Casimir bounds for a Heisenberg magnet on an infinite decorated chain of three sites per cell

Site i has spin sᵢ and spin vector Sᵢ (ħ = 1). H is the sum of h over all shifts of the site numbers by multiples of 3. Enclose the ground-state energy per cell, e₀, for
  (a) h = S₁·S₂ + S₁·S₄ + 4S₂·S₃ + 4S₂·S₄ + 4S₃·S₅, with all spins 1
  (b) h = 2S₁·S₂ + 2S₁·S₄ + S₂·S₃ + S₂·S₄ + 2S₃·S₅, with spin 1/2 on sites 1 and 2; 5/2 on site 3
  (c) h = S₁·S₂ + 4S₁·S₄ + 4S₂·S₃ + S₂·S₄ + S₃·S₅, with all spins 1/2

Bounds are rounded outwards (lower ones down, upper ones up). Percentages come from the rounded numbers as printed.

(a) Giving each term its own lowest eigenvalue, e₀ ≥ −28. Larger blocks can do better, and the addition of angular momenta solves some of them. Translates of a term count as the same term.

If the spins of two groups of sites add up to p ≥ q, the scalar product of their spin vectors is at least −q(p + 1). Allowing stars (a site with some of its neighbours), write h as the sum of the left sides in
  (1/2)S₄·(S₁ + S₂ + S₅ + S₇) ≥ −(1/2)·1·5 = −5/2
  (1/2)S₅·(S₃ + S₆) ≥ −(1/2)·1·3 = −3/2
  3S₅·(S₃ + S₆ + S₇) ≥ −3·1·4 = −12
  (1/2)S₅·(S₃ + S₄ + S₆ + S₇) ≥ −5/2
The shared terms add up: (1/2)·2 = 1 for S₁·S₄; 1/2 + 3 + 1/2 = 4 for S₂·S₄, S₃·S₅, S₂·S₃; 1/2 + 1/2 = 1 for S₁·S₂. So e₀ ≥ −37/2 = −18.5.

Over all pairs of a group with total spin S, Σ Sᵢ·Sⱼ = [S(S+1) − Σ sᵢ(sᵢ+1)]/2. Allowing fully connected groups, write h as the sum of the left sides in
  S₅·(S₃ + S₆) ≥ −1·3 = −3
  3S₅·(S₃ + S₆ + S₇) ≥ −12
  S₁·S₂ + S₁·S₄ + S₂·S₄ ≥ (0 − 3·2)/2 = −3
Here 1 + 3 = 4 for S₃·S₅, S₂·S₃; 3 + 1 = 4 for S₂·S₄. So e₀ ≥ −18. Allowing bipartite blocks (two groups with every bond between them) gains nothing.

For an upper bound, take the state, repeated every six sites, with
  S₆ + S₇ + S₉ + S₁₀ (spin 4) and S₅ + S₈ (spin 2) coupled to spin 2 up, with scalar product −10 and ⟨S₅ᶻ⟩ = ⟨S₈ᶻ⟩ = −2/3, ⟨S₆ᶻ⟩ = ⟨S₇ᶻ⟩ = ⟨S₉ᶻ⟩ = ⟨S₁₀ᶻ⟩ = 5/6
In a group of sites at its largest spin p, Sᵢ acts as sᵢ/p times the group's spin, and an inner bond gives sᵢsⱼ. The moments follow from a rule: if spins p and q are coupled to total spin S with Sᶻ = S, the first has the mean z component [S(S+1) + p(p+1) − q(q+1)]/(2S + 2). A bond between separate factors of the state gives ⟨Sᵢᶻ⟩⟨Sⱼᶻ⟩. Two cells give e₀ ≤ [−5/4 + 1 + 4·(−5/4) + 4·(−5/4) + 4·(5/6)·(−2/3) + (5/6)·(−2/3) + (5/6)·(5/6) + 4·(−5/4) + 4·(−5/4) + 4·(−5/4)]/2 = −41/3 ≤ −13.6666.

Hence −18 ≤ e₀ ≤ −13.6666, a gap of 32% of the trial energy's depth below the spectrum's mean (at 0). A ring of 9 sites gives −15.535 (uncertified).

(b) Term by term, e₀ ≥ −9.

Allowing stars, write h as the sum of the left sides in
  S₅·S₃ ≥ −(1/2)·(7/2) = −7/4
  S₄·(S₁ + S₅ + S₇) ≥ −(1/2)·(5/2) = −5/4
  S₅·(S₃ + S₄ + S₆ + S₇) ≥ −(1/2)·7 = −7/2
Here 1 + 1 = 2 for S₃·S₅, S₁·S₂; 1·2 = 2 for S₁·S₄. So e₀ ≥ −13/2 = −6.5.

Allowing fully connected groups, write h as the sum of the left sides in
  S₅·S₃ ≥ −7/4
  (1/2)S₄·(S₁ + S₅ + S₇) ≥ −(1/2)·(1/2)·(5/2) = −5/8
  (1/2)S₅·(S₃ + S₆) ≥ −(1/2)·(1/2)·6 = −3/2
  (1/2)S₅·(S₃ + S₄ + S₆) ≥ −(1/2)·(1/2)·(13/2) = −13/8
  S₁·S₂ + S₁·S₄ + S₂·S₄ ≥ (3/4 − 3·(3/4))/2 = −3/4
Here 1 + 1/2 + 1/2 = 2 for S₃·S₅; (1/2)·2 + 1 = 2 for S₁·S₄; 1/2 + 1/2 + 1 = 2 for S₁·S₂; 1/2 + 1/2 = 1 for S₂·S₃. So e₀ ≥ −25/4 = −6.25. Allowing bipartite blocks gains nothing.

For an upper bound, take the state, repeated every six sites, with
  S₅ and S₃ coupled to spin 2 up, with scalar product −7/4 and ⟨S₃ᶻ⟩ = 7/3, ⟨S₅ᶻ⟩ = −1/3
  S₆ and S₈ coupled to spin 2 up, with scalar product −7/4 and ⟨S₆ᶻ⟩ = 7/3, ⟨S₈ᶻ⟩ = −1/3
  the singlet S₁·S₄ = −3/4
Two cells give e₀ ≤ [2·(−3/4) + (−1/3)·(7/3) + 2·(−7/4) + (−1/3)·(7/3) + 2·(−7/4)]/2 = −181/36 ≤ −5.0277.

Hence −6.25 ≤ e₀ ≤ −5.0277, a gap of 24% of the trial energy's depth below the spectrum's mean (at 0). A ring of 9 sites gives −5.343.

(c) Term by term, e₀ ≥ −33/4.

Allowing stars, write h as the sum of the left sides in
  3S₂·S₃ ≥ −3·(1/2)·(3/2) = −9/4
  S₄·(S₁ + S₇) ≥ −(1/2)·2 = −1
  S₄·(S₁ + S₂ + S₅ + S₇) ≥ −(1/2)·3 = −3/2
  S₅·(S₃ + S₆) ≥ −1
Here 3 + 1 = 4 for S₂·S₃; 1·2 + 1·2 = 4 for S₁·S₄. So e₀ ≥ −23/4 = −5.75.

Allowing fully connected groups, write h as the sum of the left sides in
  3S₂·S₃ ≥ −9/4
  (3/2)S₄·(S₁ + S₇) ≥ −(3/2)·(1/2)·2 = −3/2
  S₅·(S₃ + S₆) ≥ −1
  S₁·S₂ + S₁·S₄ + S₂·S₄ ≥ −3/4
Here 3 + 1 = 4 for S₂·S₃; (3/2)·2 + 1 = 4 for S₁·S₄. So e₀ ≥ −11/2 = −5.5. Allowing bipartite blocks gains nothing.

For an upper bound, take the state, repeated every six sites, with
  the singlets S₂·S₃ = S₄·S₇ = S₅·S₆ = −3/4
Two cells give e₀ ≤ [4·(−3/4) + 4·(−3/4) + 4·(−3/4)]/2 = −9/2 = −4.5.

Hence −5.5 ≤ e₀ ≤ −4.5, a gap of 22% of the trial energy's depth below the spectrum's mean (at 0). A ring of 12 sites gives −5.036.